Completing the square for He₄H₂⁹⁺ as a piece of the simple cubic lattice

Nuclei 1–6, of charges 2, 2, 1, 1, 2, 2, are fixed at (0,1,1), (1,0,0), (1,1,0), (1,1,1), (1,2,0) and (2,1,1), in units of 0.6. An electron in ℝ³, at distances r₁, …, r₆ from them, has H = −½Δ − 2/r₁ − 2/r₂ − 1/r₃ − 1/r₄ − 2/r₅ − 2/r₆ in atomic units. We bound its ground energy E from below by an inequality that holds point by point.

Bounds are rounded outwards (lower ones down, upper ones up), and the proved floor on W also leaves a small margin. Gaps, and the percentages of them closed, come from the printed numbers.

For any real vector field F, ‖∇ψ + Fψ‖² ≥ 0 shows that E is at least the infimum of W = V + ½div F − ½|F|², V being H's potential. With unit vectors uᵢ pointing away from the nuclei, div uᵢ = 2/rᵢ. So F = 2u₁ + 2u₂ + u₃ + u₄ + 2u₅ + 2u₆ cancels V exactly, but reaches |F| = 10 far away and proves only E ≥ −50.

The point group D₂d makes the sites within {1,2,5,6} and {3,4} equivalent. The distances are
site | to 1 | to 2 | to 3 | to 4 | to 5 | to 6
1 | 0 | 1.04 | 0.849 | 0.6 | 1.04 | 1.2
3 | 0.849 | 0.6 | 0 | 0.6 | 0.6 | 0.849

Keep those cusps but let F = Σ fᵢuᵢ weaken with tᵢ = rᵢ/(rᵢ + 0.6). Then V + ½div F = Σ [(fᵢ − Zᵢ)/rᵢ + ½uᵢ·∇fᵢ], Zᵢ being the charges. Tuning the coefficients, and then searching among round ones nearby, gives
f₁ = 2 − 3t₁ − 5.5t₁² + t₁(t₂+t₅) − t₁t₃ + 2t₁t₄ + t₁t₆,
f₃ = 1 − 3t₃ − t₃² + 2t₃(t₁+t₆) + 2t₃(t₂+t₅) + 2.5t₃t₄,
and the others by symmetry. Far away every t is 1, so Σ fᵢ = 4×(−2.5) + 2×7.5 = 5 and W = −12.5. At some nearer points, in floating point, with W from the two rounded columns before it:
point | all tᵢ | all fᵢ | V + ½div F | ½F² | W
centroid | 0.53 0.53 0.33 0.33 0.53 0.53 | −0.10 −0.10 1.57 1.57 −0.10 −0.10 | −12.769 | 0.000 | −12.769
midway 1–4 | 0.33 0.60 0.53 0.33 0.60 0.60 | 1.04 −0.43 1.83 1.75 −0.43 −0.78 | −11.488 | 0.682 | −12.170
midway 1–3 | 0.41 0.55 0.41 0.41 0.55 0.61 | 0.70 −0.22 1.78 1.78 −0.22 −0.72 | −11.953 | 0.770 | −12.723
midway 1–2 | 0.46 0.46 0.46 0.46 0.62 0.62 | 0.43 0.43 1.95 1.95 −0.75 −0.75 | −10.919 | 1.803 | −12.722
0.6 beyond 1, seen from the centroid | 0.50 0.72 0.70 0.66 0.72 0.75 | 0.53 −1.07 3.34 3.30 −1.07 −1.39 | −4.777 | 7.100 | −11.877
At a nucleus W stays finite, but can depend on the direction of approach: −10.59 ± 1.01 at 1 and −11.34 ± 0.89 at 3. The lowest value that a search finds is −12.857, at the distances 0.72, 0.65, 0.74, 0.40, 1.2, 0.72 from the nuclei. Points prove nothing between them, so interval arithmetic covers space, up to symmetry, with about 100000 boxes, and proves W ≥ −12.87 in all of them and beyond. Hence E ≥ −12.87.

W is concave in the coefficients, so tuning them is a convex problem. The proved floors below come from unrounded coefficients, tuned with a penalty on their size and a margin far away to spare boxes; the last column is the optimum without those, on sample points and uncertified. If ten million boxes give no proof, the penalty is raised, and the table counts only the last try. Gaps are measured from the top of −12.5145 ≤ E ≤ −12.5108, which 17 Sturmian shells give in 1.9 s.
terms in fᵢ | coefficients | E ≥ | gap/(−E) | boxes | time | optimum
tᵢ | 2 | −18.3 | 46% | 2000 | 0.2 s | −18.2
up to tᵢ² | 4 | −15.6 | 25% | 7000 | 0.4 s | −15.4
up to tᵢ⁴ | 8 | −14.1 | 13% | 30000 | 0.6 s | −14.0
up to tᵢ², tᵢtⱼ | 11 | −12.7 | 1.5% | 700000 | 5.7 s | −12.68
up to tᵢ³, tᵢtⱼ | 13 | −12.611 | 0.80% | 3000000 | 20 s | −12.608
up to tᵢ⁴, tᵢtⱼ, tᵢ²tⱼ, tᵢtⱼ² | 29 | −12.565 | 0.43% | 6000000 | 47 s | −12.542

From the optimum −15.4, two more powers of tᵢ close 48% of the gap, and the products tᵢtⱼ instead close 94%. Leaving out one product and its symmetric partners lowers the optimum −12.68 to −12.82 for t₁t₄ (0.6 apart), but widens the fourth row's optimal gap by under a fifth for t₁t₂ (1.04 apart), t₁t₃ (0.849 apart), t₁t₆ (1.2 apart) or t₃t₄ (0.6 apart).